Ground-state energy of a 3:1 mixture of vortices with Z = 1 and 26 in 2 dimensions

Classical vortices of the species P and Q, with charges Z = 1 and 26, fill a plane in the proportions 3:1. The pair energy is −Z_i Z_j ln r. A rigid background of charge density −1 neutralizes them, so a formula unit takes the area 29. Bound E₀, the infimum of the energy per formula unit P₃Q over all periodic arrangements, with any cell.

Bounds are rounded outwards (lower ones down, upper ones up). Gaps and other differences come from the printed bounds.

Spread each charge over a disc of radius a. That can only lower the repulsions, and the smeared system's field energy is nonnegative. Undoing the self-energy and the change in the background's attraction leaves (Z²/2)(ln a − 1/4) − πZa²/4 per particle (Onsager, Lieb and Narnhofer). With one radius for all, the best area is ΣZ²/ΣZ = 679/29, so a = 2.730 and E₀ ≥ 86.3 (bounds use the unrounded a). It's better to let each cover just the background that it neutralizes, which gives Z²(½ ln a − 3/8):
species | a | bound per particle | number
P | 0.56419 | −0.661183 | 3
Q | 2.8768 | 103.658964 | 1
The sum is E₀ ≥ 101.6754.

Neutral crystals can coexist as thick slabs, and their energies add. The table gives Ewald energies per particle. It has the pure crystals and the best compounds tried (overall or for this composition), whose free parameters are tuned within a range.
formula | structure type | if unmixed | change | value, at most
P | triangular | – | – | −0.660558
Q | triangular | – | – | 104.080625
PQ | honeycomb | 51.710034 | 0.031 | 51.740581
P₂Q | centred honeycomb | 34.253170 | −0.12 | 34.131082
P₃Q | centred kagome | 25.524738 | 0.57 | 26.091032
P₄Q | squares in squares | 20.287679 | −0.014 | 20.273215
P₆Q | triangles in triangles | 14.302468 | −0.013 | 14.289053
The lowest combination with the right composition is P + P₂Q, with E ≤ 101.7327. Here P₂Q is p6mm with a = 5.686, Q at (0, 0), P at (1/3, 2/3). This state is 0.0573 above the better smearing bound. Overlaps account (from unrounded values) for 0.1% (P–P), 15.2% (P–Q) and 0.7% (Q–Q), and field energy for the rest.

More generally, replace each pair energy by a smooth h_ij(r) that is no larger. If the matrix of Fourier transforms ĥ_ij(k) is positive semidefinite, the sum of h over all pairs and self-pairs is a sum of squares over k, so keeping k = 0 alone gives E₀ ≥ [Σ n_i n_j ∫(h_ij − v_ij)/29 − Σ n_i h_ii(0)]/2, where n = 3, 1 and v_ij is the true pair energy. A semidefinite program takes h_ij as a Gaussian-smoothed pair energy plus a polynomial in r² times a Gaussian, and interval arithmetic verifies it. Its dual is the relaxed optimum, a set of neighbour shells (uncertified, and counted only above 0.02 neighbours) that no crystal need have. The uniform discs aren't among these functions, which is why a low degree can do worse. The table has the nearest shell of each kind of pair. Gaps are relative to ΣZ² = 679, the coupling of a formula unit.
method | P around P | Q around P | Q around Q | lower bound | gap | seconds (per Gaussian width)
one radius | – | – | – | 86.3 | 2.3% | –
own radii | – | – | – | 101.6754 | 0.0084% | –
degree 3 | 15.6 at 1.50 | – | – | 99.11 | 0.39% | 0.2
degree 7 | 2.26 at 1.08 | 2.71 at 3.43 | 5.53 at 5.66 | 101.534 | 0.029% | 0.4
degree 15 | 1.87 at 1.07 | 2.39 at 3.35 | 5.28 at 5.64 | 101.6982 | 0.0051% | 0.9
degree 25 | 1.69 at 1.06 | 2.44 at 3.34 | 5.14 at 5.64 | 101.7065 | 0.0039% | 1.8
So 101.7065 ≤ E₀ ≤ 101.7327. For comparison, P has 6 P around P at 1.07; P₂Q has 3 P around P at 3.28, 3 Q around P at 3.28 and 6 Q around Q at 5.69.

Do the species mix? For one species with Z = 1 at density 1, the same method proves an energy ε of at least −0.66055872 per particle. By scaling, a fully separated state, whatever its crystals, has E ≥ Σ n Z²(ε + ¼ ln Z) ≥ 102.0989, and the pure crystals above give E ≤ 102.0990. The combination above is lower, so mixing saves between 0.3662 and 0.3925 per formula unit.